A copper complex with 3 nuclei, in a field

An electron spin 1/2 has H = 100 Sᶻ + Σ A S·I (model values, MHz) with 1 × ⁶³Cu (I = 3/2, A = 50), 1 × ³⁵Cl (I = 3/2, A = 12) and 1 × ³¹P (I = 1/2, A = 10). Bound the lowest energy E at M = Sᶻ + Σ Iᶻ = −2, 0 and 2.

Bounds are rounded outwards (lower ones down, upper ones up), and the pieces' minima and the coefficients in Hψ/ψ are rounded down. Gains and percentages come from the printed bounds.

A star of bonds has no sign problem, so by Perron–Frobenius each group's total spin K is maximal in the lowest state, K = (3/2, 3/2, 1/2). Give each a piece A S·K + βSᶻ − μm, with m = Sᶻ + Kᶻ. These sum to H − μM if Σβ = 100 + 2μ, and then E ≥ μM + the sum of their minima. Their lower Breit–Rabi levels are −A/4 − μm − ½√(A²(K+½)² + 2Aβm + β²), or AK/2 ± β/2 − μm in the stretched states m = ±(K+½). With μ = 0, β = (69, 17, 14) gives E ≥ −86.089 − 20.840 − 11.103 = −118.032 at every M.

Barta's bound is E ≥ min Hψ/ψ for any ψ > 0, with the off-diagonal elements made negative. View a group as 2K qubits with n up, and take ψ = Π zⁿ. To the diagonal energy, flip-flops add −Σ|A|z(2K − n)/2 with the electron up, and −Σ|A|n/(2z) with it down.

M = −2. The basis state Sᶻ = −1/2, Kᶻ = (1/2, −3/2, −1/2) gives E ≤ −(100 + 50×1/2 − 12×3/2 − 10×1/2)/2 = −51. With μ = −15.3 the minima are:
  A = 50, β = 63, at m = 0: −12.5 − ½√(100² + 63²) ≥ −71.596
  A = 12, β = 14.4, at m = −2 (stretched): 9 − 7.2 − 30.6 ≥ −28.800
  A = 10, β = −8, at m = 0: −2.5 − ½√(10² + 8²) ≥ −8.904
So E ≥ −71.596 − 28.800 − 8.904 + 30.6 = −78.7. With z = (1.25, 0.154, 0.385), Hψ/ψ is at least:
  electron up, Σn = 1: −97.447 + 56.25n₁ + 6.924n₂ + 6.925n₃, least at (0, 1, 0): −90.523
  electron down, Σn = 2: −1 − 45n₁ − 44.962n₂ − 17.988n₃, least at (2, 0, 0): −91
So E ≥ −91 by Barta. Diagonalizing 8 states certifies [−76.845, −76.844], with ⟨Kᶻ⟩ ≈ (0.22, −1.44, −0.49).

M = 0. The basis state Sᶻ = −1/2, Kᶻ = (3/2, −1/2, −1/2) gives E ≤ −(100 + 50×3/2 − 12×1/2 − 10×1/2)/2 = −82. With μ = −10 the minima are:
  A = 50, β = 48, at m = 0: −12.5 − ½√(100² + 48²) ≥ −67.962
  A = 12, β = 32, at m = −1: −3 − 10 − ½√(24² − 768 + 32²) ≥ −27.423
  A = 10, β = 0, at m = −1 (stretched): 2.5 + 0 − 10 ≥ −7.500
So E ≥ −67.962 − 27.423 − 7.500 = −102.885. With z = (1.8, 1.8, 1.2), Hψ/ψ is at least:
  electron up, Σn = 3: −172.4 + 70n₁ + 16.8n₂ + 11n₃, least at (0, 2, 1): −127.8
  electron down, Σn = 4: −1 − 38.889n₁ − 9.334n₂ − 9.167n₃, least at (3, 1, 0): −127.001
So E ≥ −127.8 by Barta. Diagonalizing 14 states certifies [−96.136, −96.135], with ⟨Kᶻ⟩ ≈ (1.31, −0.52, −0.39).

M = 2. The basis state Sᶻ = −1/2, Kᶻ = (3/2, 3/2, −1/2) gives E ≤ −(100 + 50×3/2 + 12×3/2 − 10×1/2)/2 = −94. With μ = −4 the minima are:
  A = 50, β = 53, at m = 1: −12.5 + 4 − ½√(100² + 5300 + 53²) ≥ −75.785
  A = 12, β = 27, at m = 1: −3 + 4 − ½√(24² + 648 + 27²) ≥ −21.097
  A = 10, β = 12, at m = 0: −2.5 − ½√(10² + 12²) ≥ −10.311
So E ≥ −75.785 − 21.097 − 10.311 − 8 = −115.193. With z = (3.3, 17, 3.7), Hψ/ψ is at least:
  electron up, Σn = 5: −571 + 107.5n₁ + 108n₂ + 23.5n₃, least at (3, 1, 1): −117
  electron down, Σn = 6: −1 − 32.576n₁ − 6.353n₂ − 6.352n₃, least at (3, 3, 0): −117.787
So E ≥ −117.787 by Barta. Diagonalizing 8 states certifies [−105.7575, −105.7574], with ⟨Kᶻ⟩ ≈ (1.41, 1.14, −0.11).

Each bound's distance from the upper end of E's enclosure, relative to that end's gain below the basis state. The last two bounds optimize a log ψ that is quadratic in the n's:
M | gain | pieces | Barta | quadratic, lower | quadratic, upper
−2 | 25.844 | 7.2% | 55% | −76.845 (<0.01%) | −76.844 (<0.01%)
0 | 14.135 | 48% | 224% | −98.07 (14%) | −96.095 (0.28%)
2 | 11.7574 | 80% | 102% | −105.7575 (<0.01%) | −105.7574 (<0.01%)